A particle in a floor plan of six rectangles

· A B C
D E F ·

The columns are 4, 4, 2 and 4 wide, and the rows, from the top, 1 and 1 high. Bound the lowest eigenvalue λ of the continuum −∇² in the lettered region, with ψ = 0 on its walls. How much does λ rise when one rectangle is removed?

Bounds, including those on each rise, are rounded outwards (lower ones down, upper ones up). Gaps and rises come from the printed bounds.

Enlarging the region lowers λ, so the enclosing 14×2 box gives λ ≥ π²(1/196 + 1/4) ≥ 2.517. Rounding it into a disc of the same area 20 also lowers it (Faber–Krahn), so λ ≥ 2.4048²π/20 ≥ 0.9084. Along a wall-to-wall chord of length ℓ, the kinetic energy is at least π²/ℓ² per unit probability. Summed over the axis-parallel chords through a point, 1/ℓ² is 1/100 + 1/4 = 13/50 in A, B, E and F; 1/100 + 1 = 101/100 in C and D. So λ ≥ 13π²/50 ≥ 2.566.

The inscribed 6×2 rectangle ABEF gives λ ≤ 5π²/18 ≤ 2.742. A better trial state mixes the normalized ground states of three rectangles, each extended by zero: u₁ on ABEF (6×2, level 2.742), u₂ on ABC (10×1, level 9.969) and u₃ on DEF (10×1, level 9.969). Where they overlap, (∫uᵢuⱼ, ∫∇uᵢ·∇uⱼ) is (0.439, 1.13) for u₁u₂ and u₁u₃. These are rounded to the safe side, and ψ = 100u₁ + u₂ + u₃ has ∫ψ² ≥ 10177.6 and ∫|∇ψ|² ≤ 27891.938, so λ ≤ 2.741.

Hersch's method gives each shared edge its own number p, and adds p∫ψ² over that edge to the energy on one side and −p∫ψ² on the other, which changes nothing in total. Each rectangle then separates into intervals with these Robin coefficients at their ends (∞ at walls), and λ is at least the lowest rectangle's level. The table gives each interval's two coefficients and its ground state, with rounded constants and coordinates measured within the rectangle, and adds up the exact levels, each rounded down.

rectangle | x ends: ground state | y ends: ground state | level ≥
A | (∞, 0.31): sin(0.526x) | (−0.015, ∞): sin(1.56(1−y)) | 0.276 + 2.437 = 2.713
B | (−0.31, 2.675): sin(0.366(2−x) + 0.14) | (0.057, ∞): sin(1.61(1−y)) | 0.134 + 2.580 = 2.714
C | (−2.675, ∞): sinh(2.67(4−x)) | (∞, ∞): sin(πy) | −7.156 + 9.869 = 2.713
D | (∞, −2.675): sinh(2.67x) | (∞, ∞): sin(πy) | −7.156 + 9.869 = 2.713
E | (2.675, 0.232): sin(0.465x + 0.17) | (∞, 0.015): sin(1.58y) | 0.216 + 2.497 = 2.713
F | (−0.232, ∞): sin(0.601(2−x)) | (∞, −0.057): sin(1.53y) | 0.361 + 2.352 = 2.713

Hence λ ≥ 2.713, set by A, C, D, E and F. Subdividing tightens this. Each row below uses the optimal p on its grid for the lower bound, and Rayleigh–Ritz with piecewise biquadratic functions for the upper one. Graded parts grow as 1:3:5:… from both ends.

parts per side | numbers p | functions | lower | upper | gap/upper | time
1 | 6 | 13 | 2.713 | 2.754 | 1.5% | 8 ms
2 equal | 36 | 73 | 2.717 | 2.731 | 0.51% | 20 ms
4 equal | 168 | 337 | 2.7208 | 2.7271 | 0.23% | 40 ms
8 equal | 720 | 1441 | 2.7231 | 2.7262 | 0.11% | 90 ms
8 graded | 720 | 1441 | 2.7245 | 2.7258 | 0.048% | 0.1 s
16 graded | 2976 | 5953 | 2.72533 | 2.72569 | 0.013% | 0.4 s

The certificate's 2.713 closes 92% of the gap between the chords' 2.566 and the upper bound 2.72569.

Removing a rectangle can only raise λ. The same method encloses the new level, here for four of the rectangles, favouring the well-occupied ones, beside the (uncertified) probability that each held before. Rises are measured from [2.72533, 2.72569].

removed | probability | lower | upper | rise
A | 40% | 4.491 | 4.504 | 64% to 66%
B, which cuts off C | 10% | 3.028 | 3.032 | 11% to 12%
E, which cuts off D | 40% | 4.488 | 4.500 | 64% to 66%
F | 10% | 3.028 | 3.032 | 11% to 12%